The total spin of the ground state of a Heisenberg magnet on two squares that share a corner

Site i has spin sᵢ and spin vector Sᵢ (ħ = 1). How large can the total spin of a ground state be, and how much does a larger spin cost?
  (a) H = S₁·S₂ + S₁·S₃ + 3S₂·S₄ + 3S₃·S₄ + 3S₄·S₅ + 3S₄·S₆ + S₅·S₇ + S₆·S₇, with all spins 1/2
  (b) H = 2S₁·S₂ + 2S₁·S₃ + 2S₂·S₄ + 3S₃·S₄ + 2S₄·S₅ + 2S₄·S₆ + 3S₅·S₇ + 3S₆·S₇, with all spins 1/2

(a) First take the state with
  S₂ + S₃ + S₅ + S₆ (spin 2) and S₁ + S₄ + S₇ (spin 3/2) coupled to spin 1/2 up, with scalar product −9/2 and ⟨S₁ᶻ⟩ = ⟨S₄ᶻ⟩ = ⟨S₇ᶻ⟩ = −1/6, ⟨S₂ᶻ⟩ = ⟨S₃ᶻ⟩ = ⟨S₅ᶻ⟩ = ⟨S₆ᶻ⟩ = 1/4
In a group of sites at its largest spin p, Sᵢ acts as sᵢ/p times the group's spin, and an inner bond gives sᵢsⱼ. The moments follow from a rule: if spins p and q are coupled to total spin S with Sᶻ = S, the first has the mean z component [S(S+1) + p(p+1) − q(q+1)]/(2S + 2). This gives ⟨H⟩ = −3/8 − 3/8 + 3·(−3/8) + 3·(−3/8) + 3·(−3/8) + 3·(−3/8) − 3/8 − 3/8 = −6.

If the spins of two groups of sites add up to p ≥ q, the scalar product of their spin vectors is at least −q(p + 1). Two groups of sites whose spins add up to p and q have, at total spin S, a scalar product of at least [S(S+1) − p(p+1) − q(q+1)]/2. When a block's field μ equals one of its allowed values of S, S(S+1)/2 − μS is least there. A multiplet of spin 3/2 or more has a member with Σᵢ Sᵢᶻ ≥ 3/2. On it, write H as the sum of the left sides in
  (2/5)[S₁·(S₂ + S₃) − (3/2)(S₁ + S₂ + S₃)ᶻ] ≥ (2/5)[(15/4 − 3/4 − 2)/2 − 9/4] = −7/10
  (12/5)S₄·(S₂ + S₃ + S₅ + S₆) ≥ −(12/5)·(1/2)·3 = −18/5
  (2/5)[S₇·(S₅ + S₆) − (3/2)(S₅ + S₆ + S₇)ᶻ] ≥ −7/10
  (3/5)[(S₁ + S₄)·(S₂ + S₃) − (S₁ + S₂ + S₃ + S₄)ᶻ] ≥ (3/5)[(2 − 2·2)/2 − 1] = −6/5
  (3/5)[(S₄ + S₇)·(S₅ + S₆) − (S₄ + S₅ + S₆ + S₇)ᶻ] ≥ −6/5
  (6/5)Σᵢ Sᵢᶻ ≥ 9/5
The shared terms add up: 2/5 + 3/5 = 1 for S₁·S₂, S₁·S₃, S₅·S₇, S₆·S₇; −(2/5)·(3/2) − 3/5 + 6/5 = 0 for S₁ᶻ, S₂ᶻ, S₃ᶻ, S₇ᶻ, S₅ᶻ, S₆ᶻ; 12/5 + 3/5 = 3 for S₂·S₄, S₃·S₄, S₄·S₅, S₄·S₆; −3/5 − 3/5 + 6/5 = 0 for S₄ᶻ. So its energy is at least −28/5 = −5.6.

Every ground state therefore has spin 1/2, and reaching spin 3/2 costs at least −28/5 + 6 = 2/5 = 0.4. Numerically (uncertified) the two energies are −6.264 and −5.130, so that is 35% of the true cost.

(b) First take 3a − 2b + 2c − 2d, where a = (1,2)(3,4)(5,7), b = (1,2)(4,5)(6,7), c = (1,3)(2,4)(6,7), d = (1,3)(4,6)(5,7) are products of singlets (↑↓ − ↓↑)/√2, with the free spin up. Between two of them, Sᵢ·Sⱼ is −3/4 or 3/4 times the overlap if their bonds link i to j in an odd or even number of steps, and otherwise 0. So
  ⟨a|H|a⟩ = (3/4)(−2 − 3 − 3) = −6
  ⟨a|b⟩ = −1/4, ⟨a|H|b⟩ = (−3/16)(−2 − 3 − 2 − 2 − 3 − 3) = 45/16
  ⟨a|c⟩ = 1/4, ⟨a|H|c⟩ = (3/16)(−2 − 2 − 2 − 3 − 3 − 3) = −45/16
  ⟨a|d⟩ = −1/4, ⟨a|H|d⟩ = (−3/16)(−2 − 2 − 2 − 3 − 2 − 3) = 21/8
  ⟨b|H|b⟩ = (3/4)(−2 − 2 − 3) = −21/4
  ⟨b|c⟩ = −1/4, ⟨b|H|c⟩ = (−3/16)(−2 − 2 − 2 − 3 − 2 − 3) = 21/8
  ⟨b|d⟩ = 1/4, ⟨b|H|d⟩ = (3/16)(−2 − 2 − 2 − 2 − 3 − 3) = −21/8
  ⟨c|H|c⟩ = (3/4)(−2 − 2 − 3) = −21/4
  ⟨c|d⟩ = −1/4, ⟨c|H|d⟩ = (−3/16)(−2 − 2 − 2 − 2 − 3 − 3) = 21/8
  ⟨d|H|d⟩ = (3/4)(−2 − 2 − 3) = −21/4
and ⟨H⟩ = [9·(−6) − 12·(45/16) + 12·(−45/16) − 12·(21/8) + 4·(−21/4) − 8·(21/8) + 8·(−21/8) + 4·(−21/4) − 8·(21/8) + 4·(−21/4)]/[9 − 12·(−1/4) + 12·(1/4) − 12·(−1/4) + 4 − 8·(−1/4) + 8·(1/4) + 4 − 8·(−1/4) + 4] = −31/4 = −7.75.

A multiplet of spin 3/2 or more has a member with Σᵢ Sᵢᶻ ≥ 3/2. On it, write H as the sum of the left sides in
  (3/4)[S₁·S₂ − (S₁ + S₂)ᶻ] ≥ (3/4)[(2 − 2·(3/4))/2 − 1] = −9/16
  (3/4)[S₁·S₃ − (S₁ + S₃)ᶻ] ≥ −9/16
  (1/2)[S₄·(S₂ + S₃) − (3/2)(S₂ + S₃ + S₄)ᶻ] ≥ (1/2)[(15/4 − 3/4 − 2)/2 − 9/4] = −7/8
  S₄·(S₃ + S₅ + S₆) ≥ −(1/2)·(5/2) = −5/4
  (1/4)S₄·(S₂ + S₃ + S₅ + S₆) ≥ −(1/4)·(1/2)·3 = −3/8
  (11/12)S₇·(S₅ + S₆) ≥ −(11/12)·(1/2)·2 = −11/12
  (4/3)[S₇·(S₅ + S₆) − (3/2)(S₅ + S₆ + S₇)ᶻ] ≥ (4/3)[(15/4 − 3/4 − 2)/2 − 9/4] = −7/3
  (5/4)[(S₁ + S₄)·(S₂ + S₃) − (S₁ + S₂ + S₃ + S₄)ᶻ] ≥ (5/4)[(2 − 2·2)/2 − 1] = −5/2
  (3/4)[(S₄ + S₇)·(S₅ + S₆) − (S₄ + S₅ + S₆ + S₇)ᶻ] ≥ (3/4)[(2 − 2·2)/2 − 1] = −3/2
  (11/4)Σᵢ Sᵢᶻ ≥ 33/8
Here 3/4 + 5/4 = 2 for S₁·S₂, S₁·S₃; −3/4 − 3/4 − 5/4 + 11/4 = 0 for S₁ᶻ; −3/4 − (1/2)·(3/2) − 5/4 + 11/4 = 0 for S₂ᶻ, S₃ᶻ; 1/2 + 1/4 + 5/4 = 2 for S₂·S₄; 1/2 + 1 + 1/4 + 5/4 = 3 for S₃·S₄; −(1/2)·(3/2) − 5/4 − 3/4 + 11/4 = 0 for S₄ᶻ; 1 + 1/4 + 3/4 = 2 for S₄·S₅, S₄·S₆; 11/12 + 4/3 + 3/4 = 3 for S₅·S₇, S₆·S₇; −(4/3)·(3/2) − 3/4 + 11/4 = 0 for S₇ᶻ, S₅ᶻ, S₆ᶻ. So its energy is at least −27/4 = −6.75.

Every ground state therefore has spin 1/2, and reaching spin 3/2 costs at least −27/4 + 31/4 = 1. Numerically the two energies are −8.155 and −5.698, so that is 41% of the true cost.